Two-electron density-matrix bounds for TcO₄⁻, (10e, 10o)

The model geometry is Td, with these bond lengths in Å: each Tc–O 1.72. H is the Coulomb Hamiltonian of 10 electrons in the 10 natural orbitals of a ¹A₁ CASSCF/def2-SVP (core potential on Tc) solution, with 19 inner orbitals (8 a₁, 1 a₂, 5 b₁, 5 b₂) kept full. This finite model is defined by its integrals in double precision, and its lower bounds say nothing about the continuum.

Orbitals (C2v labels; main atomic weights; outer means beyond the valence shells):
1 (a₁): π(Tc–O3, Tc–O4); O3/O4 2p 72%, Tc 4d 24%
2 (a₁): σ(Tc–O3, Tc–O4); O3/O4 2p 79%, Tc 4d 18%
3 (b₁): σ(Tc–O3, Tc–O4); O3/O4 2p 66%, Tc 4d 32%
4 (b₂): nonbonding; O3/O4 2p 88%
5 (a₂): π(Tc–O3, Tc–O4); O3/O4 2p 70%, Tc 4d 24%
6 (a₂): π*(Tc–O); Tc 4d 51%, O3/O4 2p 28%
7 (b₁): σ*(Tc–O3, Tc–O4); Tc 4d 47%, O3/O4 2p 33%, non-valence 10%
8 (a₁): mixed; Tc 4d 46%, O3/O4 2p 27%, non-valence 13%
9 (b₂): partly outer
10 (a₁): π*(Tc–O); Tc 4d 42%, O1/O2 2p 16%, non-valence 26%

The determinant Φ with occupations |2222200000⟩ lies at −379.1998 hartree. E is H's lowest singlet eigenvalue, in millihartree (mEh) from there, and −E will be called the correlation energy. How closely does each positivity condition bound E, and what does it forbid?

Energy bounds are rounded outwards (lower ones down, upper ones up). The gaps and percentages that follow come from the printed numbers, and are rounded down where marked ≥.

⟨H⟩ is linear in the one- and two-electron density matrices (the moments), so its minimum under conditions that every state obeys is a lower bound, here certified in interval arithmetic. The minimizing moments are called the optimum. With annihilators a, occupations n = a†a and their total N, ⟨B†B⟩ ≥ 0 for any linear combination B of monomials aa (D), a†a† (Q) or a†a (G). For aaa (T1) or a†aa (T2), the three-electron terms cancel in ⟨B†B + BB†⟩ ≥ 0. The moments are spin-invariant, and obey the sum rules ⟨X(N − 10)⟩ = ⟨XS_z⟩ = 0 for X = 1 or a†a. So the 10 electrons form 15 singlet and 30 triplet pairs, as do the 10 holes. The 722 distinct moments fill blocks of these sizes.
operators | A₁ | A₂ | B₁ | B₂
D, Q, spin 0 | 19 | 12 | 12 | 12
D, Q, spin 1 | 9 | 12 | 12 | 12
G, spin 0 | 28 | 24 | 24 | 24
G, spin 1 | 28 | 24 | 24 | 24
T1, spin 1/2 | 84 | 82 | 82 | 82
T1, spin 3/2 | 24 | 32 | 32 | 32
T2, spin 1/2 | 256 | 248 | 248 | 248
T2, spin 3/2 | 108 | 114 | 114 | 114

H couples Φ by V = 154 mEh to a function with occupations |2221110010⟩ that lies Δ = 1292 above it, so those two alone reach about Δ/2 − √(V² + Δ²/4) = −18. Full CI (4,956 ¹A₁ functions) gives a state Ψ with the leading weights |2222200000⟩ 0.880, |2221110010⟩ 0.011, |2121211000⟩ 0.0087, |2112201100⟩ 0.0078, |2212111000⟩ 0.0067, |2222020000⟩ 0.0062 and occupations 1.967, 1.947, 1.946, 1.942, 1.940, 0.079, 0.064, 0.050, 0.039, 0.025. Ψ proves E ≤ −213.403 and is numerically exact, so a lower bound's gap to that is its own slack. Among cheaper upper bounds, CISD (99 functions) gives −187, CISDT (527 functions) gives −194.3 and CISDTQ (1,699 functions) gives −211.0.

In the ladder, Pauli caps each spin orbital at one electron. An eigenvalue is the least value of a condition's mean square over B with coefficients of norm 1, and the last column has those below −10⁻⁵ of the next two conditions, at each optimum.
conditions | E ≥ | gap | gap over −E | seconds | eigenvalues
D | −10380 | 10166.597 | 4764% | 0.3 | Q −4.0, G −20
D+Pauli | −8409 | 8195.597 | 3840% | 0.3 | Q −1.0, G −8.0
DQ | −1969 | 1755.597 | 823% | 0.3 | G −4.0, T1 −0.50
DG | −233.7 | 20.297 | 9.5% | 0.4 | Q −0.051, T1 −0.042
DQG | −227.72 | 14.317 | 6.7% | 0.5 | T1 −0.0086, T2 −0.013
DQG+T1 | −222.39 | 8.987 | 4.2% | 1.2 | T2 −0.0034
DQG+T2 | −215.156 | 1.753 | 0.82% | 10 | –
DQG+T1+T2 | −215.156 | 1.753 | 0.82% | 12 | –

D alone lets orbital 2 [σ(Tc–O3, Tc–O4)] hold 4.01 electrons, and Pauli closes 19% of the D gap.

The D+Pauli optimum violates Q, for example on orbital 2 [σ(Tc–O3, Tc–O4)]. For B = a†₂↑a†₂↓, B†B = (1−n₂↑)(1−n₂↓) = 1 − n₂↑ − n₂↓ + n₂↑n₂↓ has the mean 0.007 in Ψ, but −0.668 in that optimum. In all, Q closes 79% of the D+Pauli gap. Imposing this inequality alone gains next to nothing.

The DQ optimum violates G, for example on orbitals 6 [π*(Tc–O)] and 7 [σ*(Tc–O3, Tc–O4)]. For B = a†₆↑a₇↑, B†B = (1−n₆↑)n₇↑ = n₇↑ − n₆↑n₇↑ has the mean 0.027 in Ψ, but −1.130 in that optimum. In all, G closes 99.2% of the DQ gap. Imposing this inequality alone gives E ≥ −1965, or 0.2% of the gain from G. All of G on these 2 orbitals gives E ≥ −1964, or 0.3% of that gain.

The DG optimum violates Q, for example on orbitals 4 [nonbonding], 5 [π(Tc–O3, Tc–O4)] and 6 [π*(Tc–O)]. Take B₁ = a†₆↑a†₆↓, B₂ = a†₅↑a†₅↓ and B₃ = a†₄↑a†₄↓.
rounded mean of | Ψ | DG
B₁†B₁ = (1−n₆↑)(1−n₆↓) = 1 − n₆↑ − n₆↓ + n₆↑n₆↓ | 0.936 | 0.937
B₂†B₂ = (1−n₅↑)(1−n₅↓) = 1 − n₅↑ − n₅↓ + n₅↑n₅↓ | 0.010 | 0.020
B₃†B₃ = (1−n₄↑)(1−n₄↓) = 1 − n₄↑ − n₄↓ + n₄↑n₄↓ | 0.009 | 0.014
B₁†B₂ = a₆↓a₆↑a†₅↑a†₅↓ = a†₅↑a†₅↓a₆↓a₆↑ | −0.081 | −0.105
B₁†B₃ = a₆↓a₆↑a†₄↑a†₄↓ = a†₄↑a†₄↓a₆↓a₆↑ | −0.075 | −0.093
B₂†B₃ = a₅↓a₅↑a†₄↑a†₄↓ = a†₄↑a†₄↓a₅↓a₅↑ | 0.009 | −0.008
For B = B₁ + 4B₂ + 4B₃, the last column gives ⟨B†B⟩ = 0.937 + 16×0.020 + 16×0.014 − 8×0.105 − 8×0.093 − 32×0.008 = −0.359, against 0.280 in Ψ. In all, Q closes 29% of the DG gap. Imposing this 3×3 block alone gains next to nothing. All of Q on these 3 orbitals gains next to nothing.

The DQG optimum violates T1, for example on orbitals 1 [π(Tc–O3, Tc–O4)], 2 [σ(Tc–O3, Tc–O4)], 7 [σ*(Tc–O3, Tc–O4)] and 10 [π*(Tc–O)]. Take B₁ = a₁₀↑a₇↑a₂↑ and B₂ = a₁₀↑a₇↑a₁↑ (braces are anticommutators).
rounded mean of | Ψ | DQG
{B₁†, B₁} = n₂↑n₇↑n₁₀↑ + (1−n₂↑)(1−n₇↑)(1−n₁₀↑) = 1 − n₂↑ − n₇↑ − n₁₀↑ + n₂↑n₇↑ + n₂↑n₁₀↑ + n₇↑n₁₀↑ | 0.0098 | 0.0102
{B₂†, B₂} = n₁↑n₇↑n₁₀↑ + (1−n₁↑)(1−n₇↑)(1−n₁₀↑) | 0.0058 | 0.0063
{B₁†, B₂} = [n₇↑n₁₀↑ − (1−n₇↑)(1−n₁₀↑)]a†₂↑a₁↑ = −(1 − n₇↑ − n₁₀↑)a†₂↑a₁↑ | −0.0068 | −0.0109
In the last column the cross term's size exceeds the Cauchy–Schwarz limit √(0.0102×0.0063) = 0.0080. For B = B₁ + B₂, ⟨B†B + BB†⟩ = 0.0102 + 0.0063 − 2×0.0109 = −0.0053, against 0.0020 in Ψ. In all, T1 closes 37% of the DQG gap. Imposing this 2×2 block alone gives E ≥ −227.63, or 1.7% of the gain from T1. All of T1 on these 4 orbitals gives E ≥ −227.62, or 1.9% of that gain.

The DQG optimum violates T2, for example on orbitals 4 [nonbonding], 5 [π(Tc–O3, Tc–O4)], 6 [π*(Tc–O)], 8 [mixed] and 9 [partly outer]. Take B₁ = a†₈↑a₆↑a₅↑ and B₂ = a†₈↑a₉↑a₄↑.
rounded mean of | Ψ | DQG
{B₁†, B₁} = n₅↑n₆↑(1−n₈↑) + (1−n₅↑)(1−n₆↑)n₈↑ = n₈↑ + n₅↑n₆↑ − n₅↑n₈↑ − n₆↑n₈↑ | 0.0176 | 0.0216
{B₂†, B₂} = n₄↑(1−n₈↑)n₉↑ + (1−n₄↑)n₈↑(1−n₉↑) | 0.0097 | 0.0034
{B₁†, B₂} = [(1−n₈↑) + n₈↑]a†₅↑a†₆↑a₉↑a₄↑ = a†₅↑a†₆↑a₉↑a₄↑ | 0.0117 | 0.0115
In the last column the cross term's size exceeds the Cauchy–Schwarz limit √(0.0216×0.0034) = 0.0086. For B = B₁ − 2B₂, ⟨B†B + BB†⟩ = 0.0216 + 4×0.0034 − 4×0.0115 = −0.0108, against 0.0096 in Ψ. In all, T2 closes 88% of the DQG gap. Imposing this 2×2 block alone gives E ≥ −227.67, or 0.4% of the gain from T2. All of T2 on these 5 orbitals gives E ≥ −227.52, or 1.6% of that gain.

T2 closes 80% of the DQG+T1 gap. Its eigenvalue −0.0034 at that optimum belongs to B = 0.33 n₆↑a₄↑ + 0.26 n₉↑a₄↑ − 0.26 a†₆↑a₉↑a₅↑ − 0.18 a†₆↓a₉↑a₅↓ + 0.17 n₆↓a₄↑ + …

The optima's moments, here and above, are uncertified. In this selection, n with no arrow counts both spins, and S is an orbital's spin.
rounded mean of | Ψ | DQG+T1+T2 | DQG+T1 | DQG | DQ
n₁ | 1.967 | 1.966 | 1.964 | 1.962 | 1.000
n₂ | 1.947 | 1.946 | 1.941 | 1.941 | 1.000
n₃ | 1.946 | 1.944 | 1.940 | 1.938 | 1.000
n₄ | 1.942 | 1.940 | 1.935 | 1.934 | 1.000
n₅ | 1.940 | 1.939 | 1.933 | 1.931 | 1.000
n₆ | 0.079 | 0.081 | 0.088 | 0.092 | 1.000
n₇ | 0.064 | 0.066 | 0.071 | 0.071 | 1.000
n₈ | 0.050 | 0.052 | 0.056 | 0.056 | 1.000
n₉ | 0.039 | 0.040 | 0.042 | 0.044 | 1.000
n₁₀ | 0.025 | 0.026 | 0.029 | 0.032 | 1.000
a†₆↑a†₆↓a₅↓a₅↑ | −0.081 | −0.082 | −0.091 | −0.097 | −0.110
a†₆↑a†₆↓a₄↓a₄↑ | −0.075 | −0.075 | −0.079 | −0.075 | 0.084
a†₇↑a†₇↓a₃↓a₃↑ | −0.068 | −0.070 | −0.080 | −0.091 | −0.112
S₅·S₆ | −0.014 | −0.013 | −0.013 | −0.011 | −0.023
S₃·S₇ | −0.013 | −0.013 | −0.013 | −0.011 | 0.013

So −215.156 ≤ E ≤ −213.403. CISD provably holds at least 187/227.72 ≥ 82.1% of the correlation energy by DQG, and 187/215.156 ≥ 86.9% by DQG+T1+T2.